The dipole moment μ_z of 4-(dimethylamino)benzonitrile from density matrices under an energy cap

4-(Dimethylamino)benzonitrile, C₉H₁₀N₂, has the SMILES CN(C)c1ccc(C#N)cc1, whose order numbers its heavy atoms. Its heavy atoms are held planar, with these (x, y, z) in Å and their images under x → −x and y → −y: C1 (0, −1.26, 2.33), N2 (0, 0, 1.60), C4 (0, 0, 0.22), C5 (0, 1.21, −0.52), C6 (0, 1.21, −1.91), C7 (0, 0, −2.63), C8 (0, 0, −4.05), N9 (0, 0, −5.22), H on C1 (0, −1.05, 3.40), H on C1 (0.89, −1.86, 2.10). The other hydrogens lie on the outer bisectors, with C–H = 1.09 Å. π means odd in x. Ĥ is the Coulomb Hamiltonian of 8 of its 14 valence π electrons (70 electrons in all are frozen) in 8 orbitals: π₄² π₅² π₆² π₇² of Hartree–Fock (RHF) in 6-31G, and the lowest 4 of the 6 virtual π combinations closest to the STO-3G space. Its rounded integrals define a finite-basis problem, not the continuum one. Energies are in mEh, with totals counted from E(RHF) = −455.332 Eh. The Fock levels are π₄ −481, π₅ −410 (29% on N2), π₆ −358 (26% each on C11 and C5), π₇ −292 (26% on N2), π₈ 176 (26% on C4), π₉ 218 (26% each on C10 and C6), π₁₀ 348 (30% on C8) and π₁₁ 469 (23% on C7). Percentages are uncertified weights of orbitals on atoms and, below, of vectors in excitations i → a of the RHF determinant (only the largest are listed).

ψ is the lowest of 924 ¹A₁ states (in C₂v), and A is the dipole moment μ_z, Σqz over all charges q, about the centre of nuclear charge (in D). Operators are projected on these states. Enclose ⟨A⟩ in ψ by semidefinite programs over the 616 elements of the one- and two-electron density matrices, given the electron number N, the spin S and an upper bound U on the energy. Bounds are rounded outwards. Widths are taken from the printed bounds; other table entries, intermediate steps and diagnostics use unrounded values.

The one-electron matrix of A has the rounded eigenvalues −11.5, −4, −0.9, 1.2, 5.8, 7.6, 14.3, 20.8, and the frozen electrons add −11.2. Filling the unrounded ones from either end with 4 pairs gives A₋ = −42 ≤ A ≤ A₊ = 86. Shell by shell, RHF gives −11.210 (frozen electrons) + 2×6.292 (π₄) + 2×0.854 (π₅) + 2×2.268 (π₆) − 2×0.019 (π₇) ≈ 7.58. Every state has ⟨O†O⟩ ≥ 0 for O ~ aa (D), a†a† (Q) and a†a (G), and ⟨O†O + OO†⟩ ≥ 0 for aaa (T1). For O ~ a†a that keep its spin and spatial symmetry, the eigenstate ψ also obeys 16 Brillouin equations ⟨[Ĥ, O]⟩ = 0 (B) and, being the lowest, stability, ⟨[O†, [Ĥ, O]]⟩ ≥ 0 (St). So ⟨A⟩ lies between the extremes of A over all density matrices that pass these tests and have ⟨Ĥ⟩ ≤ U; no gap is needed. With U = −62.49, from full CI, verified dual solutions give these intervals, whose widths are in units of 0.218, the distance from RHF's 7.579 to the uncertified true 7.361:
conditions | largest block | seconds | energy ≥ | ⟨A⟩ | width
D and occupations ≤ 2 | 24 | 0.39 | −1492 | [−30, 69] | 450
DQ | 24 | 0.49 | −384 | [−2, 30] | 150
DQG | 40 | 1.0 | −75 | [4.6, 11.1] | 30
DQG + B | 40 | 0.99 | −75 | [6.4, 9.3] | 13
DQG + T1 | 94 | 3.0 | −66.4 | [5.6, 9.3] | 17
DQG + T1 + B | 94 | 2.9 | −66.4 | [6.8, 8.2] | 6.4

B removes 55% of the DQG width. It cannot raise the energy bound, since the relaxed set is closed under orbital rotations. T1 takes the distance from that bound to U from 12.51 to 3.91, for which a square-root law predicts a width of 6.5×√(3.91/12.51) ≈ 3.6; it is 3.7. Keeping occupations between 0 and 2, DQG + B gives [5.4, 10.3] without D, [6.2, 10.1] without Q and [1, 30] without G.

On states of this N and S, with the squares O†O sorted by O's spin, the DQG certificates read, with rounded multipliers, A − 4.6 ⪰ 0.128(U − Ĥ) + squares, whose mean in ψ includes 48% from singlet G, 19% from triplet G and 18% from singlet D; and 11.1 − A ⪰ 0.152(U − Ĥ) + squares, whose mean in ψ includes 44% from singlet G, 24% from triplet G and 13% from singlet D. DQG's extreme one-electron density matrices (uncertified) differ most in:
element | of A | at the minimum | in ψ | at the maximum
π₇–π₈ | 5.3 | −0.198 | −0.026 | 0.198
π₆–π₉ | 3.4 | −0.051 | 0.021 | 0.080
π₅–π₁₀ | 1.6 | −0.040 | 0.001 | 0.049
π₄–π₈ | 0.8 | −0.037 | 0.003 | 0.028
The minimum has |⟨[Ĥ, O]⟩| = 140 for the rotation of π₇ into π₈, and a violated doublet T1 condition, led by a(π₆) a(π₆) a(π₉). The maximum has |⟨[Ĥ, O]⟩| = 150 for the rotation of π₇ into π₈, and a violated doublet T1 condition, led by a(π₆) a(π₆) a(π₉).

Looser caps give these intervals, beside the extremes over genuine states under the same cap:
cap U | all ¹A₁ states (uncertified) | DQG | DQG + B | DQG + B + St
none | – | [−42, 86] | [−34, 84] | [−14, 49]
0 (RHF) | [1, 15] | [0, 17] | [4.3, 12.8] | [4.3, 12.8]
−58.9 (CISD) | [5.7, 9.1] | [4.2, 11.6] | [6.2, 9.5] | [6.2, 9.5]
−62.49 (full CI) | [7.29, 7.43] | [4.6, 11.1] | [6.4, 9.3] | [6.4, 9.3]

Under the RHF cap, DQG + B gives a narrower interval than perfect knowledge of which density matrices belong to states would. With no cap, B and St leave 49% of DQG's interval, and B alone 92%. Every interval contains the RHF value, 7.58, so the direction of the correlation shift is not decided. ⟨A⟩ is positive, as DQG is the first to prove.